Laser alignment of dichloroborane at 10 GW/cm²

Treat dichloroborane (SMILES ClBCl) as a rigid rotor with polarizabilities 8.44, 6 and 4.98 Å³ along its principal axes of inertia a, b and c (B3LYP/def2-TZVPPD), in a linearly polarized, nonresonant laser. With no angular momentum about the polarization, a state is a function of the polarization's direction n = (x, y, z) in that frame. In GHz, with L = −i n×∇ on the unit sphere, rounded rotational constants, a coupling of 0.3163 per Å³·GW/cm² and an isotropic shift dropped,

H = 47.3 L_x² + 3.14 L_y² + 2.95 L_z² − 10.9x² − 3.2y².

Ignoring nuclear spin, bound the ground level E, the distance δ to the lowest level that is odd under n → −n, and the alignment ⟨x²⟩. All claims are about this model, not about experiment.

Bounds, including derived ones, are rounded outwards (lower ones down, upper ones up). Percentages come from the printed numbers.

Write X = x², Y = y² and Z = z², so that X + Y + Z = 1. Since ‖(iL_x − w·yz)ψ‖² ≥ 0, L_x² ≥ w(Z − Y) − w²YZ for any real w, and cyclically for the other axes. The choices w = (−0.0289, 1.03, −1) give

47.3 L_x² ≥ −1.36697(Z − Y) − 0.039505433YZ,
3.14 L_y² ≥ 3.2342(X − Z) − 3.331226ZX,
2.95 L_z² ≥ −2.95(Y − X) − 2.95XY,

so H ≥ U ≈ −4.7158X − 4.783Y − 4.6012Z − 0.0395YZ − 3.3312ZX − 2.95XY. A quadratic on a triangle is lowest at a corner, or at a stationary point of an edge or of the inside. The corners give −4.7158, −4.7830 and −4.6012, and the stationary points −5.4923 at (0.517, 0, 0.483), −5.4873 at (0.489, 0.511, 0) and −5.4924 at (0.513, 0.072, 0.416). Hence E ≥ −5.493, where the potential alone gives −10.9.

The table shows what each square is worth, with the other w's optimized again. If the w's add to zero, U is the local energy of the exponential of a quadratic form, as in Barta's method. Slack is the distance to the best upper bound below, −5.1583299, relative to the zero-point energy 5.74.

choice | bound | slack
all three free | −5.493 | 5.8%
sum zero: (−0.029, 1.03, −1.001) | −5.494 | 5.8%
without 47.3 L_x² | −5.583 | 7.4%
without 3.14 L_y² | −6.45 | 23%
without 2.95 L_z² | −6.38 | 21%

Here the third free parameter gains almost nothing over Barta's form.

From above, a constant has energy −14.1/3, so E ≤ −4.700, too high by 8.0% of the zero-point energy. To converge, keep the spherical harmonics of one parity up to degree J (Ritz's upper bound), and among the rest replace the potential by −10.9. That lowers H and leaves only degree J + 2 coupled, while higher degrees lie above 2.95(J + 4)(J + 5) − 10.9.

J (even, odd) | E | odd level | δ | time
0, 1 | [−5.31, −4.70] | [−1.32, −1.08] | [3.38, 4.23] | 10 ms
2, 3 | [−5.1586, −5.1558] | [−1.27982, −1.27940] | [3.8759, 3.8792] | 10 ms
4, 5 | [−5.1583319, −5.1583299] | [−1.27979516, −1.27979500] | [3.87853, 3.87854] | 10 ms

This passes the three squares at J = 0. Without the laser δ would be 6.09, so it is now 0.64 of that. E is concave in the coefficient 10.9 of −x², with slope −⟨x²⟩. It is at least −5.11497 at 10.8 and −5.20182 at 11, and at most −5.15832 midway. So (−5.11497 + 5.15832)/0.1 ≤ ⟨x²⟩ ≤ (−5.15832 + 5.20182)/0.1, and the a axis of dichloroborane has 0.4335 ≤ ⟨x²⟩ ≤ 0.4350. The last Ritz state has means (0.434, 0.284, 0.281) for (X, Y, Z), uncertified.

Gaps and ratios use the printed bounds unless stated. Intermediate decimals and uncertified values are each rounded from full precision.